Moment bounds for a linear trimer of face-sharing t₂g ions with 15 electrons

The cluster has nine orbitals and 15 electrons, with model parameters in eV:
- ions A and C: orbitals a, e and e′ at ε = 0, with a raised by 1; U = 1.5, J = 0.3
- ion B: orbitals a, e and e′ at ε = −1, with a raised by 1; U = 1.5, J = 0.3
Each atom has Σ εᵢnᵢ + U Σ nᵢ↑nᵢ↓, plus Kanamori's (U − 5J/2)nᵢnⱼ − 2J Sᵢ·Sⱼ + J(c†ᵢ↑c†ᵢ↓cⱼ↓cⱼ↑ + h.c.) for each pair of its orbitals. The hopping −t Σσ (c†ᵢσ cⱼσ + h.c.) has t = 1.4 for A(a)–B(a) and B(a)–C(a); t = −0.35 for A(e)–B(e), A(e′)–B(e′), B(e)–C(e) and B(e′)–C(e′).

E(S) is this finite model's lowest energy with total spin S, measured from 25 eV, the rounded minimum without hopping. Do high-degree operators on single atoms or bilinears between atoms give the better lower bound?

Bounds are rounded outwards (lower ones down, upper ones up). Gaps and percentages come from the printed numbers, and those marked ≤ are rounded up.

Writing n(s) for n electrons with spin s, the interacting atoms have these lowest energies at and near their fillings:
- A and C: 4(0) at 5.924; 4(1) at 6.1; 5(1/2) at 10; 6(0) at 15.5
- B: 4(0) at 1.924; 4(1) at 2.1; 5(1/2) at 5; 6(0) at 9.5

Without hopping, a lowest state has 5(1/2) on A, 5(1/2) on B and 5(1/2) on C, at 10 + 5 + 10. With it, numerical eigenvectors give E(1/2) ≤ −3.22631 and E(3/2) ≤ −1.32113. For certified lower bounds we minimize ⟨H⟩ over symmetric moments that make ⟨X†Y⟩ positive semidefinite for X and Y in one list for the whole cluster, in a state annihilated by Σnᵢ − 15, by the total Sᶻ − S and S⁺, and by operators that lead to an impossible sector. The list always has 1, c, c† and the bilinears within each atom.

One route adds the bilinears between atoms, which gives the D, Q and G conditions. The other makes each interacting atom's density matrix positive, and adds the spin-½ parts of its cubic operators c†cc and quintic ones c†c†ccc, with adjoints, in which just one orbital, a hopping one, appears an odd number of times. For example, with A's orbitals numbered in order, the commutator of c₁↑ with that atom's energy is c₁↑ + 1.5n₁↓c₁↑ + 0.6n₂↑c₁↑ + 0.9n₂↓c₁↑ − 0.3S⁻₂c₁↓ + 0.3c†₁↓c₂↓c₂↑ + 0.6n₃↑c₁↑ + 0.9n₃↓c₁↑ − 0.3S⁻₃c₁↓ + 0.3c†₁↓c₃↓c₃↑. Sets that were too large or didn't converge for S = 1/2 are left out.

constraints | moments for each S | seconds | E(1/2) ≥ | E(3/2) ≥ | gap/|E(1/2)|
atomic density matrices | 227, 227 | 1.3 | −3.960 | −1.524 | 23%
those + cubic | 529, 529 | 3.6 | −3.2393 | −1.3254 | 0.40%
those + cubic + quintic | 3567, 3567 | 538 | −3.2387 | −1.3254 | 0.38%
DQG | 391, 391 | 1.4 | −3.22632 | −1.3224 | ≤0.01%
DQG + atomic density matrices | 467, 467 | 4.0 | −3.22632 | −1.3224 | ≤0.01%

For the doublet, which hopping takes down to −3.23 eV, DQG ends within 0.01 meV, while the atomic route leaves 12.39 meV. The trial states put the quartet 1905.18 meV above the doublet, and the table proves at least 1903.91 meV. These are some uncertified optimal moments for S = 1/2, each rounded on its own, where a hop is Σσ (c†c + h.c.).

mean of | first row | with cubic | DQG | last row | trial state, symmetrized
electrons in A(a) | 1.000 | 0.919 | 0.911 | 0.911 | 0.911
electrons in A(e) | 2.000 | 1.994 | 1.998 | 1.998 | 1.998
electrons in B(a) | 1.000 | 1.190 | 1.184 | 1.184 | 1.184
electrons in B(e) | 2.000 | 1.998 | 2.000 | 2.000 | 2.000
spin squared on A | 0.750 | 0.545 | 0.526 | 0.526 | 0.526
spin squared on B | 0.750 | 0.419 | 0.416 | 0.416 | 0.416
hop A(a)–B(a) | 1.414 | 1.355 | 1.357 | 1.357 | 1.357
hop A(e)–B(e) | 0.000 | −0.007 | −0.0004 | −0.0004 | −0.0004
spin product of A and B | −0.375 | −0.234 | −0.239 | −0.239 | −0.239

Scaling every hopping changes the comparison as follows, leaving out rows with a trial energy above −0.005 eV.

S | factor | E(S) ≤ | with cubic | gap | DQG | gap
1/2 | 0.25 | −0.54043 | −0.5575 | 3.2% | −0.54045 | ≤0.01%
1/2 | 0.5 | −1.37753 | −1.3922 | 1.1% | −1.37754 | ≤0.01%
1/2 | 2 | −7.09621 | −7.1161 | 0.28% | −7.09622 | ≤0.01%
1/2 | 4 | −15.40828 | −15.4548 | 0.30% | −15.40870 | ≤0.01%
3/2 | 0.5 | −0.20221 | −0.2192 | 8.4% | −0.20226 | 0.025%
3/2 | 2 | −3.7019 | −3.7182 | 0.44% | −3.7040 | 0.057%
3/2 | 4 | −8.93657 | −8.9988 | 0.70% | −8.93661 | ≤0.01%